From DQG towards DQG+T1+T2, one inequality at a time: singlet InH₂⁻, (6e, 6o)

The model geometry, chosen for the singlet, is C2v, with these bond lengths in Å: each In–H 1.90. Angle: H1–In–H2 92°. H is the Coulomb Hamiltonian of 6 electrons in the 6 natural orbitals of a ¹A₁ CASSCF/def2-SVP (core potential on In) solution, with 9 inner orbitals (4 a₁, 1 a₂, 2 b₁, 2 b₂) kept full. This finite model is defined by its integrals in double precision, and its lower bounds say nothing about the continuum.

Orbitals (C2v labels; main atomic weights):
1 (a₁): σ(In–H); H 1s 53%, In 5s 31%
2 (b₂): σ(In–H); H 1s 64%, In 5p 35%
3 (a₁): on In; In 5s 50%, In 5p 43%
4 (b₁): In 5pπ
5 (a₁): σ*(In–H); H 1s 41%, In 5p 38%
6 (b₂): σ*(In–H); In 5p 59%, H 1s 35%

The determinant Φ with occupations |222000⟩ lies at −190.3259 hartree. E is H's lowest singlet eigenvalue, in millihartree (mEh) from there, and −E will be called the correlation energy. Starting from the DQG lower bound, how much does each short violated inequality of type T1 or T2 buy?

Energy bounds are rounded outwards (lower ones down, upper ones up). The gaps and percentages that follow come from the printed numbers.

⟨H⟩ is linear in the one- and two-electron density matrices (the moments), so its minimum under conditions that every state obeys is a lower bound, here certified in interval arithmetic. The minimizing moments are called the optimum. With annihilators a, occupations n = a†a and their total N, ⟨B†B⟩ ≥ 0 for any linear combination B of monomials aa (D), a†a† (Q) or a†a (G). For aaa (T1) or a†aa (T2), the three-electron terms cancel in ⟨B†B + BB†⟩ ≥ 0. The moments are spin-invariant, and obey the sum rules ⟨X(N − 6)⟩ = ⟨XS_z⟩ = 0 for X = 1 or a†a.

Full CI (56 ¹A₁ functions) gives a state Ψ with the leading weights |222000⟩ 0.936, |220200⟩ 0.030, |112011⟩ 0.011, |202002⟩ 0.0051, |202020⟩ 0.0046, |211011⟩ 0.0033 and occupations 1.976, 1.965, 1.929, 0.066, 0.033, 0.032. Ψ proves E ≤ −45.7541 and is numerically exact, so a lower bound's gap to that is its own slack. DQG gives E ≥ −47.629, a gap of 4.1% of the correlation energy, and DQG+T1+T2 gives E ≥ −45.7608 (0.015%, in 0.3 s). Each step below finds a few monomials that expose a violation in the last optimum, imposes the condition on all their combinations (a small block of its matrix), and minimizes again. Progress is given as a share of the way from DQG to DQG+T1+T2. Moments are uncertified, and those of the DQG optimum include the occupations 1.973, 1.965, 1.923, 0.073, 0.032, 0.035.

Step 1. The optimum violates T1 on orbitals 1 [σ(In–H)], 3 [on In], 4 [In 5pπ] and 6 [σ*(In–H)]. Take B₁ = a₆↑a₄↑a₁↓ and B₂ = a₆↑a₄↑a₃↓ (braces are anticommutators).
rounded mean of | Ψ | DQG
{B₁†, B₁} = n₁↓n₄↑n₆↑ + (1−n₁↓)(1−n₄↑)(1−n₆↑) = 1 − n₁↓ − n₄↑ − n₆↑ + n₁↓n₄↑ + n₁↓n₆↑ + n₄↑n₆↑ | 0.0064 | 0.0097
{B₂†, B₂} = n₃↓n₄↑n₆↑ + (1−n₃↓)(1−n₄↑)(1−n₆↑) | 0.0017 | 0.0003
{B₁†, B₂} = [n₄↑n₆↑ − (1−n₄↑)(1−n₆↑)]a†₁↓a₃↓ = −(1 − n₄↑ − n₆↑)a†₁↓a₃↓ | 0.0032 | 0.0050
In the last column the cross term's size exceeds the Cauchy–Schwarz limit √(0.0097×0.0003) = 0.0017. For B = B₁ − 2B₂, ⟨B†B + BB†⟩ = 0.0097 + 4×0.0003 − 4×0.0050 = −0.0091, against 0.0004 in Ψ. Then E ≥ −47.526, up by 0.103, and 5.5% of the way.

Step 2. The optimum violates T1 on orbitals 3 [on In], 4 [In 5pπ] and 6 [σ*(In–H)]. Take B₁ = a₆↓a₆↑a₄↑ and B₂ = a₄↑a₃↓a₃↑.
rounded mean of | Ψ | after step 1
{B₁†, B₁} = n₄↑n₆↑n₆↓ + (1−n₄↑)(1−n₆↑)(1−n₆↓) = 1 − n₄↑ − n₆↑ − n₆↓ + n₄↑n₆↑ + n₄↑n₆↓ + n₆↑n₆↓ | 0.9447 | 0.9541
{B₂†, B₂} = n₃↑n₃↓n₄↑ + (1−n₃↑)(1−n₃↓)(1−n₄↑) | 0.0013 | 0.0015
{B₁†, B₂} = [n₄↑ + (1−n₄↑)]a†₆↑a†₆↓a₃↓a₃↑ = a†₆↑a†₆↓a₃↓a₃↑ | −0.0304 | −0.0541
In the last column the cross term's size exceeds the Cauchy–Schwarz limit √(0.9541×0.0015) = 0.0378. For B = B₁ + 13B₂, ⟨B†B + BB†⟩ = 0.9541 + 169×0.0015 − 26×0.0541 = −0.1990, against 0.3740 in Ψ. Then E ≥ −47.467, up by 0.059, and 8.7% of the way.

Step 3. The optimum violates T1 on orbitals 2 [σ(In–H)], 3 [on In] and 5, 6 [σ*(In–H)]. Take B₁ = a₆↑a₃↑a₂↑ and B₂ = a₆↑a₅↑a₂↑.
rounded mean of | Ψ | after step 2
{B₁†, B₁} = n₂↑n₃↑n₆↑ + (1−n₂↑)(1−n₃↑)(1−n₆↑) = 1 − n₂↑ − n₃↑ − n₆↑ + n₂↑n₃↑ + n₂↑n₆↑ + n₃↑n₆↑ | 0.0049 | 0.0018
{B₂†, B₂} = n₂↑n₅↑n₆↑ + (1−n₂↑)(1−n₅↑)(1−n₆↑) | 0.0000 | −0.0003
{B₁†, B₂} = [n₂↑n₆↑ − (1−n₂↑)(1−n₆↑)]a†₃↑a₅↑ = −(1 − n₂↑ − n₆↑)a†₃↑a₅↑ | −0.0001 | −0.0023
The last column's −0.0003 for B₂ is already impossible, and the cross term makes it worse. For B = B₁ + B₂, ⟨B†B + BB†⟩ = 0.0018 − 0.0003 − 2×0.0023 = −0.0031, against 0.0047 in Ψ. Then E ≥ −47.421, up by 0.046, and 11% of the way.

Step 4. The optimum violates T2 on orbitals 1 [σ(In–H)] and 5, 6 [σ*(In–H)]. Take B₁ = a†₅↓a₆↑a₁↓ and B₂ = a†₆↓a₅↑a₁↓.
rounded mean of | Ψ | after step 3
{B₁†, B₁} = n₁↓(1−n₅↓)n₆↑ + (1−n₁↓)n₅↓(1−n₆↑) = n₅↓ − n₁↓n₅↓ + n₁↓n₆↑ − n₅↓n₆↑ | 0.0098 | 0.0109
{B₂†, B₂} = n₁↓n₅↑(1−n₆↓) + (1−n₁↓)(1−n₅↑)n₆↓ | 0.0072 | 0.0022
{B₁†, B₂} = −[n₁↓ + (1−n₁↓)]a†₆↑a†₆↓a₅↓a₅↑ = −a†₆↑a†₆↓a₅↓a₅↑ | −0.0082 | −0.0066
In the last column the cross term's size exceeds the Cauchy–Schwarz limit √(0.0109×0.0022) = 0.0049. For B = B₁ + 2B₂, ⟨B†B + BB†⟩ = 0.0109 + 4×0.0022 − 4×0.0066 = −0.0067, against 0.0058 in Ψ. Then E ≥ −47.306, up by 0.115, and 17% of the way.

Step 5. The optimum violates T2 on orbitals 4 [In 5pπ] and 5, 6 [σ*(In–H)]. Take B₁ = a†₅↓a₆↑a₄↑ and B₂ = a†₆↓a₅↑a₄↑.
rounded mean of | Ψ | after step 4
{B₁†, B₁} = n₄↑(1−n₅↓)n₆↑ + (1−n₄↑)n₅↓(1−n₆↑) = n₅↓ − n₄↑n₅↓ + n₄↑n₆↑ − n₅↓n₆↑ | 0.0087 | 0.0137
{B₂†, B₂} = n₄↑n₅↑(1−n₆↓) + (1−n₄↑)(1−n₅↑)n₆↓ | 0.0083 | 0.0003
{B₁†, B₂} = −[n₄↑ + (1−n₄↑)]a†₆↑a†₆↓a₅↓a₅↑ = −a†₆↑a†₆↓a₅↓a₅↑ | −0.0082 | −0.0069
In the last column the cross term's size exceeds the Cauchy–Schwarz limit √(0.0137×0.0003) = 0.0020. For B = B₁ + 2B₂, ⟨B†B + BB†⟩ = 0.0137 + 4×0.0003 − 4×0.0069 = −0.0127, against 0.0091 in Ψ. Then E ≥ −47.273, up by 0.033, and 19% of the way.

Step 6. The optimum violates T1 on orbitals 3 [on In], 4 [In 5pπ] and 5 [σ*(In–H)]. Take B₁ = a₅↑a₄↑a₃↓ and B₂ = a₅↓a₄↑a₃↑.
rounded mean of | Ψ | after step 5
{B₁†, B₁} = n₃↓n₄↑n₅↑ + (1−n₃↓)(1−n₄↑)(1−n₅↑) = 1 − n₃↓ − n₄↑ − n₅↑ + n₃↓n₄↑ + n₃↓n₅↑ + n₄↑n₅↑ | 0.0019 | 0.0002
{B₂†, B₂} = n₃↑n₄↑n₅↓ + (1−n₃↑)(1−n₄↑)(1−n₅↓) | 0.0019 | 0.0002
{B₁†, B₂} = [n₄↑ + (1−n₄↑)]a†₃↓a†₅↑a₅↓a₃↑ = a†₃↓a†₅↑a₅↓a₃↑ | 0.0002 | 0.0012
In the last column the cross term's size exceeds the Cauchy–Schwarz limit √(0.0002×0.0002) = 0.0002. For B = B₁ − B₂, ⟨B†B + BB†⟩ = 0.0002 + 0.0002 − 2×0.0012 = −0.0020, against 0.0034 in Ψ. Then E ≥ −47.264, up by 0.009, and 20% of the way.

Step 7. The optimum violates T2 on orbitals 1 [σ(In–H)], 3 [on In] and 4 [In 5pπ]. Take B₁ = a†₁↓a₄↓a₁↑ and B₂ = a†₁↓a₄↓a₃↑.
rounded mean of | Ψ | after step 6
{B₁†, B₁} = n₁↑(1−n₁↓)n₄↓ + (1−n₁↑)n₁↓(1−n₄↓) = n₁↓ − n₁↑n₁↓ + n₁↑n₄↓ − n₁↓n₄↓ | 0.0073 | 0.0049
{B₂†, B₂} = (1−n₁↓)n₃↑n₄↓ + n₁↓(1−n₃↑)(1−n₄↓) | 0.0030 | 0.0027
{B₁†, B₂} = [(1−n₁↓)n₄↓ − n₁↓(1−n₄↓)]a†₁↑a₃↑ = −(n₁↓ − n₄↓)a†₁↑a₃↑ | 0.0042 | 0.0045
In the last column the cross term's size exceeds the Cauchy–Schwarz limit √(0.0049×0.0027) = 0.0036. For B = B₁ − B₂, ⟨B†B + BB†⟩ = 0.0049 + 0.0027 − 2×0.0045 = −0.0014, against 0.0019 in Ψ. Then E ≥ −47.240, up by 0.024, and 21% of the way.

Step 8. The optimum violates T1 on orbitals 2 [σ(In–H)] and 5, 6 [σ*(In–H)]. Take B₁ = a₆↓a₅↑a₂↑ and B₂ = a₆↑a₅↑a₂↓.
rounded mean of | Ψ | after step 7
{B₁†, B₁} = n₂↑n₅↑n₆↓ + (1−n₂↑)(1−n₅↑)(1−n₆↓) = 1 − n₂↑ − n₅↑ − n₆↓ + n₂↑n₅↑ + n₂↑n₆↓ + n₅↑n₆↓ | 0.0066 | 0.0028
{B₂†, B₂} = n₂↓n₅↑n₆↑ + (1−n₂↓)(1−n₅↑)(1−n₆↑) | 0.0001 | 0.0000
{B₁†, B₂} = [n₅↑ + (1−n₅↑)]a†₂↑a†₆↓a₆↑a₂↓ = a†₂↑a†₆↓a₆↑a₂↓ | 0.0006 | 0.0021
In the last column B₂ has a mean square of about zero, which by Cauchy–Schwarz leaves no room for such a cross term. For B = B₁ − B₂, ⟨B†B + BB†⟩ = 0.0028 + 0.0000 − 2×0.0021 = −0.0014, against 0.0055 in Ψ. Then E ≥ −47.209, up by 0.031, and 22% of the way.

Some later steps, taken in the same way:
step | type | the block's lowest eigenvalue | E ≥ | of the way | gap over −E
10 | T1 | −0.00063 | −47.069 | 30% | 2.9%
15 | T2 | −0.00060 | −46.931 | 37% | 2.6%
20 | T2 | −0.00046 | −46.878 | 40% | 2.5%
30 | T1 | −0.00054 | −46.762 | 46% | 2.2%
40 | T2 | −0.00015 | −46.685 | 51% | 2.0%

At step 10, withdrawing the block of step 1, 2, 3, 4, 5, 6, 7 or 8 would cost 0.020, under 0.001, 0.010, 0.150, 0.015, 0.002, under 0.001 or 0.002 mEh. After step 40, the whole matrices still have an eigenvalue of −0.0015 in T1 and −0.0036 in T2.